The best order of 9 unequal parallel dipoles in a linear harmonic trap

9 classical particles move on the x axis: 7 of kind A (moment q = 1, trap energy 0.5x²) and 2 of kind B (moment q = 6, trap energy 3x²). A pair at distance r adds qq′/r³. Find the order in the ground state, and enclose its energy E₀.

Bounds, including the cost of other orders, are rounded outwards (lower ones down, upper ones up), and the closest rival's energy down and its slack up. Percentages come from the printed bounds.

Clusters first. Write each trap energy as kx²/2. The k total 19, so Lagrange's identity bounds the trap energy below by Σ_pairs kk′r²/38, and each pair can be minimized alone.
pair | number | energy | best r | minimum
AA | 21 | (1/38)r² + 1/r³ | 2.245 | 0.2210
AB | 14 | (3/19)r² + 6/r³ | 2.245 | 1.3261
BB | 1 | (18/19)r² + 36/r³ | 2.245 | 7.9564
So E₀ ≥ 31.16. The sum of a triple's three such pair energies has the minimum (certified as below) AAA 0.875 (×35), ABA 3.165 (×42), ABB 12.101 (×7). Each pair lies in 7 triples, and dividing the total by 7 gives E₀ ≥ 35.46. The 126 clusters of 4, divided by 21, give 41.29. The 126 clusters of 5, divided by 35, give 46.45.

In a fixed order each pair energy is convex in x′ − x, so it lies above its tangent at trial positions, a constant force 3qq′/r⁴. The particles then decouple. With G the net force on one from the others, minimizing kx²/2 − Gx gives E ≥ E_trial − Σ (kx − G)²/(2k) for that whole order. Take AAAABBAAA at −4.323, −3.382, −2.555, −1.77, −0.608, 1.036, 2.266, 3.121, 4.079. For each later particle, a row gives the distance, the pair energy and the force on that particle.
A₁ | 0.941, 1.20014, 3.8262 | 1.768, 0.18095, 0.307 | 2.553, 0.0601, 0.0706 | 3.715, 0.11702, 0.0945 | 5.359, 0.03899, 0.0218 | 6.589, 0.0035, 0.0016 | 7.444, 0.00242, 0.001 | 8.402, 0.00169, 0.0006
A₂ | 0.827, 1.768, 6.4136 | 1.612, 0.23873, 0.4443 | 2.774, 0.28108, 0.304 | 4.418, 0.06958, 0.0472 | 5.648, 0.00555, 0.0029 | 6.503, 0.00364, 0.0017 | 7.461, 0.00241, 0.001
A₃ | 0.785, 2.06724, 7.9003 | 1.947, 0.81293, 1.2526 | 3.591, 0.12957, 0.1082 | 4.821, 0.00892, 0.0056 | 5.676, 0.00547, 0.0029 | 6.634, 0.00343, 0.0015
A₄ | 1.162, 3.82413, 9.873 | 2.806, 0.27157, 0.2904 | 4.036, 0.01521, 0.0113 | 4.891, 0.00855, 0.0052 | 5.849, 0.005, 0.0026
B₅ | 1.644, 8.10209, 14.7848 | 2.874, 0.25275, 0.2638 | 3.729, 0.11571, 0.0931 | 4.687, 0.05827, 0.0373
B₆ | 1.23, 3.2243, 7.8642 | 2.085, 0.66196, 0.9525 | 3.043, 0.21293, 0.2099
A₇ | 0.855, 1.59993, 5.6138 | 1.813, 0.16781, 0.2777
A₈ | 0.958, 1.13737, 3.5617
particle | G | kx | slack
A₁ | −4.3233 | −4.323 | 4.5×10⁻⁸
A₂ | −3.3885 | −3.382 | 2.1×10⁻⁵
A₃ | −2.5505 | −2.555 | 1.0×10⁻⁵
A₄ | −1.7673 | −1.77 | 3.6×10⁻⁶
B₅ | −3.6549 | −3.648 | 4.0×10⁻⁶
B₆ | 6.2258 | 6.216 | 8.0×10⁻⁶
A₇ | 2.2579 | 2.266 | 3.3×10⁻⁵
A₈ | 3.1085 | 3.121 | 7.8×10⁻⁵
A₉ | 4.0923 | 4.079 | 8.8×10⁻⁵
The rows' pair energies sum to 1.60481 + 2.36899 + 3.02756 + 4.12446 + 8.52882 + 4.09919 + 1.76774 + 1.13737, and the trap adds 39.97929. The minimum for AAAABBAAA is therefore in [66.6379, 66.6383].

trial for AAAABBAAA | lower | upper | gap/E₀
equal spacing 1.1 from −4.6, matched to the equilibrium | −583 | 82 | 998%
equilibrium rounded to 0.1 | 54 | 67 | 20%
equilibrium rounded to 0.01 | 66.44 | 66.65 | 0.32%
equilibrium rounded to 0.001 | 66.63798 | 66.63823 | 0.00038%
Measured from the final upper bound, the cluster bounds leave 53%, 47%, 38% and 30%.

The closest rival, AAABABAAA, taken at −4.14, −3.19, −2.34, −1.12, 0, 1.12, 2.34, 3.19, 4.14, has the unbalanced forces −0.082, 0.059, 0.011, 0.112, 0, −0.112, −0.011, −0.059, 0.082, so it can't go below its energy less its slack, 67.199 − 0.013 = 67.186. Certifying all 20 orders (up to reflection) at their equilibria, in interval arithmetic, took 0.07 s. The table has the lowest 14 and the highest two.
rank | order | spacings | E, at least
1 | AAAABBAAA | 0.94, 0.83, 0.79, 1.16, 1.64, 1.23, 0.86, 0.96 | 66.63822
2 | AAABABAAA | 0.95, 0.85, 1.22, 1.12, 1.12, 1.22, 0.85, 0.95 | 67.198
3 | AAAABABAA | 0.94, 0.82, 0.78, 1.15, 1.12, 1.13, 1.33, 0.99 | 68.38
4 | AAAAABBAA | 0.93, 0.81, 0.76, 0.74, 1.11, 1.65, 1.34, 0.99 | 68.92
5 | AAABAABAA | 0.95, 0.85, 1.21, 1.08, 0.71, 1.08, 1.32, 0.98 | 70.30
6 | AAAAABABA | 0.92, 0.81, 0.76, 0.74, 1.11, 1.12, 1.14, 1.52 | 71.97
7 | AAAABAABA | 0.93, 0.82, 0.78, 1.14, 1.07, 0.71, 1.09, 1.51 | 72.79
8 | AAAAAABBA | 0.92, 0.80, 0.75, 0.72, 0.71, 1.08, 1.66, 1.53 | 73.52
9 | AABAAABAA | 0.98, 1.31, 1.06, 0.69, 0.69, 1.06, 1.31, 0.98 | 73.98
10 | AAABAAABA | 0.95, 0.84, 1.20, 1.05, 0.69, 0.69, 1.07, 1.50 | 75.28
11 | AAAAABAAB | 0.92, 0.80, 0.75, 0.73, 1.10, 1.07, 0.72, 1.11 | 77.80
12 | AAAAAABAB | 0.91, 0.80, 0.74, 0.71, 0.71, 1.07, 1.12, 1.15 | 78.02
13 | AAAABAAAB | 0.93, 0.82, 0.77, 1.14, 1.05, 0.69, 0.69, 1.09 | 79.19
14 | AABAAAABA | 0.97, 1.30, 1.05, 0.67, 0.67, 0.68, 1.06, 1.49 | 79.31
19 | ABAAAAAAB | 1.48, 1.04, 0.66, 0.65, 0.65, 0.65, 0.67, 1.06 | 92.16
20 | BAAAAAAAB | 1.05, 0.66, 0.65, 0.64, 0.64, 0.65, 0.66, 1.05 | 99.62
The first equilibrium's energy is at most 66.63823. So 66.63822 ≤ E₀ ≤ 66.63823, and the ground state is AAAABBAAA. Any inequivalent order costs at least 0.55 more, about 0.83% of E₀.